Solvable potentials from below for a quadratic-plus-quartic potential in three dimensions

(a) A particle in three dimensions has H = −∇² + V with V = r⁴/2 − r²/4 (ħ²/2m = 1). E₀ < E₁ < … are its levels with angular momentum ℓ = 1. Bound the first levels from below, each by its own solvable potential, and enclose the spacing E₁ − E₀.
(b) As in (a), with V = r⁴/2 − r²/2.

Bounds are rounded outwards (lower ones down, upper ones up). Percentages and bounds on E₁ − E₀ come from the rounded numbers as printed.

(a) Writing ψ = rYf(r), with Y a spherical harmonic, makes f a radial function in 5 dimensions, with ∇²f = f″ + 4f′/r and weight r⁴.

By the min–max principle, V ≥ V₀ + C everywhere puts each level at least C above the matching level of V₀. The best V₀ can differ for each n.

Level n = 0. The harmonic potential V₀ = 16r²/9 has levels eₙ = (4/3)(4n + 5). Since
  V − V₀ + 33/16 = r⁴/2 − 73r²/36 + 33/16 = (1/2)(r² − 73/36)² + 17/2592 ≥ 0
min–max gives E₀ ≥ 20/3 − 33/16 = 221/48.

Level n = 1. The harmonic potential V₀ = 9r²/4 has levels eₙ = (3/2)(4n + 5). Since
  V − V₀ + 25/8 = r⁴/2 − 5r²/2 + 25/8 = (1/2)(r² − 5/2)² ≥ 0
min–max gives E₁ ≥ 27/2 − 25/8 = 83/8.

Level n = 2. The harmonic potential V₀ = 4r² has levels eₙ = 2(4n + 5). Since
  V − V₀ + 289/32 = r⁴/2 − 17r²/4 + 289/32 = (1/2)(r² − 17/4)² ≥ 0
min–max gives E₂ ≥ 26 − 289/32 = 543/32.

Upper bounds. The eigenvalues of H on any two-dimensional subspace, its Ritz values, lie above E₀ and E₁ in turn. Take φ = √r·e^(−r²) and the orthogonal χ = (r² − 3/2)φ. Matrix elements are taken as (g, Hh) = ∫(g′h′ + Vgh). Averaging over the normalized φ², ⟨rⁿ⁺²⟩/⟨rⁿ⟩ = (n + 6)/4, so ⟨1/r²⟩ = 1, ⟨r²⟩ = 3/2, ⟨r⁴⟩ = 3, ⟨r⁶⟩ = 15/2 and ⟨r⁸⟩ = 45/2. Then
  (φ, Hφ) = ⟨r⁴/2 + 15r²/4 − 2 + 1/(4r²)⟩ = 3/2 + 45/8 − 2 + 1/4 = 43/8
  (φ, Hχ) = ⟨r⁶/2 + 3r⁴ − 93r²/8 + 17/4 − 3/(8r²)⟩ = 15/4 + 9 − 279/16 + 17/4 − 3/8 = −13/16
  (χ, Hχ) = ⟨r⁸/2 + 9r⁶/4 − 161r⁴/8 + 523r²/16 − 33/4 + 9/(16r²)⟩ = 45/4 + 135/8 − 483/8 + 1569/32 − 33/4 + 9/16 = 291/32
  ‖χ‖² = ⟨r⁴ − 3r² + 9/4⟩ = 3 − 9/2 + 9/4 = 3/4
The Ritz values solve (E − 43/8)(E − 97/8) = 169/192, so E₀ ≤ 35/4 − √((27/8)² + 169/192) = 35/4 − √1767/12 < 5.25 and E₁ ≤ 35/4 + √((27/8)² + 169/192) = 35/4 + √1767/12 < 12.26.

So 4.60 ≤ E₀ ≤ 5.25 and 10.37 ≤ E₁ ≤ 12.26, which gives 5.12 ≤ E₁ − E₀ ≤ 7.66. Numerically (not certified) the levels are 5.213, 12.126 and 20.159, so the lower bounds 4.60, 10.37 and 16.96 miss by 8.9%, 25% and 46% of the first spacing.

(b) Level n = 0. The harmonic potential V₀ = 16r²/9 has levels eₙ = (4/3)(4n + 5). Since
  V − V₀ + 13/5 = r⁴/2 − 41r²/18 + 13/5 = (1/2)(r² − 41/18)² + 19/3240 ≥ 0
min–max gives E₀ ≥ 20/3 − 13/5 = 61/15.

Level n = 1. The harmonic potential V₀ = 9r²/4 has levels eₙ = (3/2)(4n + 5). Since
  V − V₀ + 19/5 = r⁴/2 − 11r²/4 + 19/5 = (1/2)(r² − 11/4)² + 3/160 ≥ 0
min–max gives E₁ ≥ 27/2 − 19/5 = 97/10.

Level n = 2. The harmonic potential V₀ = 25r²/9 has levels eₙ = (5/3)(4n + 5). Since
  V − V₀ + 43/8 = r⁴/2 − 59r²/18 + 43/8 = (1/2)(r² − 59/18)² + 1/324 ≥ 0
min–max gives E₂ ≥ 65/3 − 43/8 = 391/24.

Upper bounds. Take φ = r^(1/4) e^(−7r²/8) and the orthogonal χ = (r² − 11/7)φ. Averaging over the normalized φ², ⟨rⁿ⁺²⟩/⟨rⁿ⟩ = (2n + 11)/7, so ⟨1/r²⟩ = 1, ⟨r²⟩ = 11/7, ⟨r⁴⟩ = 165/49, ⟨r⁶⟩ = 3135/343 and ⟨r⁸⟩ = 72105/2401. Then
  (φ, Hφ) = ⟨r⁴/2 + 41r²/16 − 7/8 + 1/(16r²)⟩ = 165/98 + 451/112 − 7/8 + 1/16 = 240/49
  (φ, Hχ) = ⟨r⁶/2 + 199r⁴/112 − 941r²/112 + 31/16 − 11/(112r²)⟩ = 3135/686 + 32835/5488 − 10351/784 + 31/16 − 11/112 = −278/343
  (χ, Hχ) = ⟨r⁸/2 + 111r⁶/112 − 720r⁴/49 + 9855r²/392 − 55/14 + 121/(784r²)⟩ = 72105/4802 + 347985/38416 − 118800/2401 + 108405/2744 − 55/14 + 121/784 = 506/49
  ‖χ‖² = ⟨r⁴ − 22r²/7 + 121/49⟩ = 165/49 − 242/49 + 121/49 = 44/49
The Ritz values solve (E − 240/49)(E − 23/2) = 19321/26411, so E₀ ≤ 1607/196 − √((647/196)² + 19321/26411) < 4.79 and E₁ ≤ 1607/196 + √((647/196)² + 19321/26411) < 11.61.

So 4.06 ≤ E₀ ≤ 4.79 and 9.70 ≤ E₁ ≤ 11.61, which gives 4.91 ≤ E₁ − E₀ ≤ 7.55. Numerically (not certified) the levels are 4.767, 11.514 and 19.392, so the lower bounds 4.06, 9.70 and 16.29 miss by 10%, 27% and 46% of the first spacing.